Torsional levels of chlorine nitrate

Let φ be the Cl–O–N–O dihedral angle of chlorine nitrate (SMILES O=[N+]([O-])OCl). In cm⁻¹, on 2π-periodic functions,

H = −(d/dφ)F(d/dφ) + V, F = 1.24 + 0.24 cos 2φ,
V = 1349 − 1311 cos 2φ − 38 cos 4φ.

V was fitted to MP2/def2-TZVPP energies along a relaxed scan (rms error 6 cm⁻¹), and F to the inverse reduced moment of inertia; the rounded numbers define H. Let E₀ < E₁ < … be the levels whose states are even in φ and have period π. Bound the ground level E₀ and the spacings above it, and find what they prove about the shape of chlorine nitrate. All claims are about this model, not about experiment.

Bounds, including derived ones, the tabulated min U and any figure marked "at least" or "at most", are rounded outwards (lower ones down, upper ones up). Percentages come from the printed numbers.

Between 0° and 90°, V peaks at 90° (2622.0). The well at 0° has V = 0.000 and V″ = 5852.00, so its harmonic quantum is √(2·1.48000·5852.00) = 131.613 and its harmonic ground level 65.807.

For any S(φ), Barta's inequality with exp S gives E₀ ≥ min U, where U = V − (FS′)′ − FS′². A cosine series S makes U a polynomial in cos 2φ, whose minimum is checked by Sturm's theorem.

S = 10.9 cos 2φ gives U ≈ 1054.351 − 1285.450 cos 2φ + 267.113 cos 4φ + 28.514 cos 6φ, with the minimum 64.079 at 6°.

S = 14.3485 cos 2φ − 0.8445 cos 4φ gives a U with the minima 64.9454 at 0° and 64.9450 at 10°.

S = 15.97272 cos 2φ − 1.497384 cos 4φ + 0.11011 cos 6φ gives a U with the minima 64.966836 at 4° and 64.966926 at 14°.

cosines in S | best min U found | distance to the upper bound 64.967673, relative to the zero-point energy 65.0 | time
1 | 64.07 | 1.4% | 80 ms
2 | 64.945 | 0.035% | 100 ms
3 | 64.96683 | 0.0013% | 200 ms

Excited levels need another argument. Keep cos mφ for even m ≤ M. Within the omitted waves H ≥ m², and only the first 2 of them couple back, so a finite matrix bounds every level from below. That floor passes E₁ only from m ≈ √(320.9/1) = 17.9. The upper ends are Ritz values, and the results after this table use M = 40.

M | E₀ | E₁ | time
8 | [−230, 89] | [122, 628] | 5 ms
16 | [16, 66] | [69, 335] | 7 ms
24 | [64.96724, 64.96781] | [320.52, 320.97] | 8 ms
32 | [64.967672, 64.967673] | [320.931606, 320.931616] | 10 ms
40 | [64.967672, 64.967673] | [320.931612, 320.931613] | 20 ms

In this table Barta's bound with 3 cosines is passed at M = 24. The lowest harmonic level, 65.807, is too high by at least 0.83.

With E₁ in [320.931612, 320.931613], the spacing E₁ − E₀ is 255.96 to 255.97. The same truncation works in the other sectors, where the bounds are subtracted before rounding. Among sin mφ with even m, the lowest level is 129.19 to 129.20 above E₀. Among cos mφ with odd m, the lowest level is at most 1×10⁻⁹ above E₀. Among sin mφ with odd m, the lowest level is 129.19 to 129.20 above E₀. E₀ is about 2557.0 below the lowest peak, at 90°.

Gaps and ratios use the printed bounds unless stated. Intermediate decimals and uncertified values are each rounded from full precision, but the harmonic levels use the printed ones.